Lower bounds from spin-reflection positivity for an 11-site piece of the triangular lattice in the attractive Hubbard model

The sites, with one orbital each, lie on a triangular grid:

                 1
   2   3   4   5   6
 7   8   9      10  11

The 17 nearest-neighbour bonds are 2–3–4–5–6, 7–8–9, 10–11, 1–5, 1–6, 2–7, 2–8, 3–8, 3–9, 4–9, 5–10, 6–10 and 6–11. The Hamiltonian is H = −t Σ hᵢⱼ + U Σ nᵢ↑nᵢ↓, where hᵢⱼ = Σσ (c†ᵢσ cⱼσ + h.c.) hops along a bond. Here t = −1 and U = −3, so energies are in units of |t|.

E(N) is the lowest energy of this finite lattice model with N electrons. We certify E(12) and its even neighbours.

Bounds are rounded outwards (lower ones down, upper ones up), unless marked ≈. Differences and percentages come from the printed numbers.

Every multiplet of 12 electrons has a state with six of each spin. Its amplitudes form a 462×462 matrix W, indexed by the up and down occupations a and b. H acts as L(W) = TW + WT + D∘W, where T is the one-body operator for six spinless fermions, ∘ multiplies entries and D(a, b) = −3a·b. So D is minus a Gram matrix.

Replacing a Hermitian W by |W| can't raise that term and changes no other, so some lowest state has W₀ ⪰ 0 (Lieb). If W ≻ 0 and L(W) ⪰ eW, then E(12) tr(W₀W) = tr(W₀L(W)) ≥ e tr(W₀W). This matrix form of Barta's bound needs only 462×462 factorizations for 213,444 amplitudes. The one-electron levels are −2.111, −1.618, −1.534, −1.473, −0.796, −0.463, −0.176, 0.618, 1.343, 2.935 and 3.274. W = 1 has L(W) = 2T − 18, so the lowest six give e ≈ 2×(−7.995) − 18 = −33.990. The best determinant found gives −26.58511 and a converged Lanczos vector −27.76361. Errors below are measured from the latter, as shares of the correlation energy between the two, 1.17850.

The matrix exp(−βT) is a number-projected BCS state, and multiplying its entries by exp(−gD), a Gutzwiller factor, keeps it positive. With tr W² = 1 and δ = 10⁻⁷ added to the diagonal, the largest e and the Rayleigh quotient bracket E(12) (a dash is below −100):

β | g = 0 | g = 0.05 | g = 0.1 | g = 0.2 | g = 0.3
0.3 | [−29.6, −25.5] | [−30.0, −24.9] | [−30.4, −24.3] | [−31.0, −23.1] | [−31.6, −22.0]
0.5 | [−39, −26.81] | [−28.8, −26.6] | [−29.2, −26.2] | [−29.9, −25.1] | [−30.7, −23.8]
0.7 | [−94, −27.05] | [−34.5, −27.19] | [−28.49, −27.09] | [−29.3, −26.3] | [−30.0, −25.0]
1.5 | [–, −26.6] | [−65, −27.20] | [−36.2, −27.53] | [−29.2, −27.44] | [−29.2, −26.5]
3 | [–, −26.2] | [−79, −26.92] | [−50, −27.35] | [−40, −27.48] | [−36.1, −26.79]
10 | [–, −26.1] | [–, −26.79] | [–, −27.22] | [–, −27.39] | [–, −26.77]

The best lower bound here, at β = 0.7 and g = 0.1, errs by 62%, and the best upper bound, at β = 1.5 and g = 0.1, by 20%. The latter state's own lower bound is worse than that of W = 1. Lanczos vectors grown from W = 1 needn't be positive, so δ is tuned for their lower bounds.

steps | least eigenvalue of W | δ | E(12) ≥ | error | E(12) ≤ | error
4 | −0.03 | 0.1 | −30.30 | 215% | −26.359 | 119%
8 | −0.008 | 0.1 | −29.06 | 110% | −27.571 | 16%
12 | −0.006 | 0.03 | −30.61 | 242% | −27.720 | 3.7%
16 | −0.004 | 0.1 | −31.31 | 301% | −27.7554 | 0.70%
24 | −7×10⁻⁵ | 0.001 | −28.66 | 76% | −27.76331 | 0.025%
32 | −3×10⁻⁵ | 0.001 | −28.58 | 69% | −27.76360 | 0.00085%

After 106 Lanczos steps, W's eigenvalues begin 0.793, 0.311, 0.262, 0.190 and 0.153, and one of the 462 is below 10⁻⁷. With δ = 10⁻⁹ it proves −27.76363 ≤ E(12) ≤ −27.76361, in 1.8 s. Other sectors go the same way.

N | size of W | free electrons | E(N) ≥ | E(N) ≤ | E(N) − E(N − 2)
6 | 165 | −10.526 | −15.1782 | −15.1781 | –
8 | 330 | −13.472 | −19.9745 | −19.9744 | [−4.7964, −4.7962]
10 | 462 | −15.064 | −23.9829 | −23.9828 | [−4.0085, −4.0083]
12 | 462 | −15.990 | −27.7637 | −27.7636 | [−3.7809, −3.7807]
14 | 330 | −16.342 | −31.1807 | −31.1806 | [−3.4171, −3.4169]
16 | 165 | −15.106 | −33.6477 | −33.6476 | [−2.4671, −2.4669]

So at N = 12 the next pair costs 0.3636 to 0.3640 more than the last, against 0.574 for free electrons.